Positive kernels for the spin-1 chain with Heisenberg couplings 1/r² and short-range Ising bonds

Each site n ∈ ℤ has a spin Sₙ of length 1 (ħ = 1), and

H = Σₙ Σᵣ J(r) Sₙ·Sₙ₊ᵣ + Σₙ [0.5 SᶻₙSᶻₙ₊₁],

with J(r) = 1/r² for every r ≥ 1. Bound the ground-state energy per site, e, with no cut-off on the range.

Bounds are rounded outwards (lower ones down, upper ones up), and each term of a lower bound, such as the self-energy, is rounded down. Gaps and percentages come from the printed numbers.

For a block of ℓ adjacent spins with total spin T, let Q(ℓ) = T² ≥ 0. Summed over positions, it holds each pair at distance r < ℓ with weight 2(ℓ − r), and each Sₙ² with weight ℓ. Since J = 1, 1/4, 1/9, 1/16, 1/25, 1/36, … is convex, the numbers a(ℓ) = [J(ℓ − 1) − 2J(ℓ) + J(ℓ + 1)]/2 are positive: a(4) = 47/3600, a(5) = 37/7200, a(6) ≈ 0.00243, a(7) ≈ 0.00129, …. Per site, the sum of a(ℓ)Q(ℓ) over ℓ ≥ 4 is ½G(0) Sₙ² + Σᵣ G(r) Sₙ·Sₙ₊ᵣ, where G equals J for r ≥ 3 and continues inwards along a straight line, G(2) = 23/144, G(1) = 5/24 and G(0) = 37/144. G is called a positive kernel because this operator is nonnegative.

Taking that operator out of H leaves J − G = 19/24 at r = 1 and 13/144 at r = 2, the short-range terms, and the self-energy −(37/288) Sₙ² = −37/144. Apart from that constant, this is the sum of the translates of

K = (19/48) (S₁·S₂ + S₂·S₃) + (13/144) S₁·S₃ + (1/4) (Sᶻ₁Sᶻ₂ + Sᶻ₂Sᶻ₃),

and so at least K's lowest level per site. The sectors of K begin at −1.255 for total Sᶻ = 0 (7 states), −1.454102 for ±1 (6), −0.233 for ±2 (3) and 199/144 ≈ 1.382 for ±3 (1). So e ≥ −1.4542 − 0.257 = −1.7112.

A matrix-product state of bond dimension 24, with blocks of over 49 spins bounded piecewise by Cauchy–Schwarz, gives e ≤ −1.574. It has ⟨Q(4)⟩ = 1.89, ⟨Q(5)⟩ = 2.85, ⟨Q(6)⟩ = 2.40, ⟨Q(7)⟩ = 3.33 and ⟨Q(12)⟩ = 3.88. Its Σ a(ℓ)⟨Q(ℓ)⟩ over 4 ≤ ℓ ≤ 49 is 0.059, which is 43% of the gap from −1.574 down to −1.7112.

Using only blocks with ℓ ≥ 6 gives G(0), …, G(4) ≈ 0.10111, 0.0889, 0.0767, 0.0644, 0.0522, so J − G ≈ 0.9111, 0.1733, 0.0467, 0.0103. Sharing each remaining term unevenly among its copies on five spins gives

K = 0.1 S₁·S₂ + 0.35555 S₂·S₃ + 0.35555 S₃·S₄ + 0.1 S₄·S₅ − 0.05 S₁·S₃ + 0.2733 S₂·S₄ − 0.05 S₃·S₅ + 0.02335 S₁·S₄ + 0.02335 S₂·S₅ + 0.0103 S₁·S₅ − 0.1 Sᶻ₁Sᶻ₂ + 0.35 Sᶻ₂Sᶻ₃ + 0.35 Sᶻ₃Sᶻ₄ − 0.1 Sᶻ₄Sᶻ₅.

The lowest sectors of K begin at −1.504 for total Sᶻ = 0, −1.5151 for ±1, −1.331 for ±2 and −1.201 for ±3. So e ≥ −1.5151 − 0.1012 (self-energy) − 0.0003 (rounding of the couplings) = −1.6166.

Below, couplings that fit in a cluster are bounded by minimizing over density matrices with equal left and right marginals. The longer ones are each set to their least value, −2 J(r), or absorbed in a kernel that equals J at those distances. It is the straight line, or an optimized one that may hold any squares of weighted sums of 25 adjacent spins. A gap is the distance to −1.574 as a fraction of |e| ≈ 1.574.

spins | ΣJ beyond the cluster | bond by bond | gap | straight line | gap | optimized | gap | its time
3 | 0.39 | −2.361 | 50% | −1.687 | 7.2% | −1.669 | 6.0% | 0.06 s
4 | 0.28 | −2.288 | 45% | −1.669 | 6.0% | −1.654 | 5.1% | 0.09 s
5 | 0.22 | −2.019 | 28% | −1.614 | 2.5% | −1.607 | 2.1% | 0.3 s

Altogether −1.607 ≤ e ≤ −1.574. The lower bound comes from the table's optimized entry for five spins, by a separate certificate that is not printed. On five spins the optimized kernel leaves a gap of 0.033, 13 times smaller than the 0.445 from bounding far bonds one by one. The kernels there, and the uncertified means of Sₙ·Sₙ₊ᵣ, are:

r | J | straight-line G | optimized G | mean with the optimized G | in the trial state
0 | – | 0.101 | 0.079 | – | –
1 | 1.0 | 0.089 | 0.072 | −1.370 | −1.339
2 | 0.25 | 0.077 | 0.063 | 0.878 | 0.865
3 | 0.11 | 0.064 | 0.056 | −0.827 | −0.768
4 | 0.063 | 0.052 | 0.049 | 0.862 | 0.718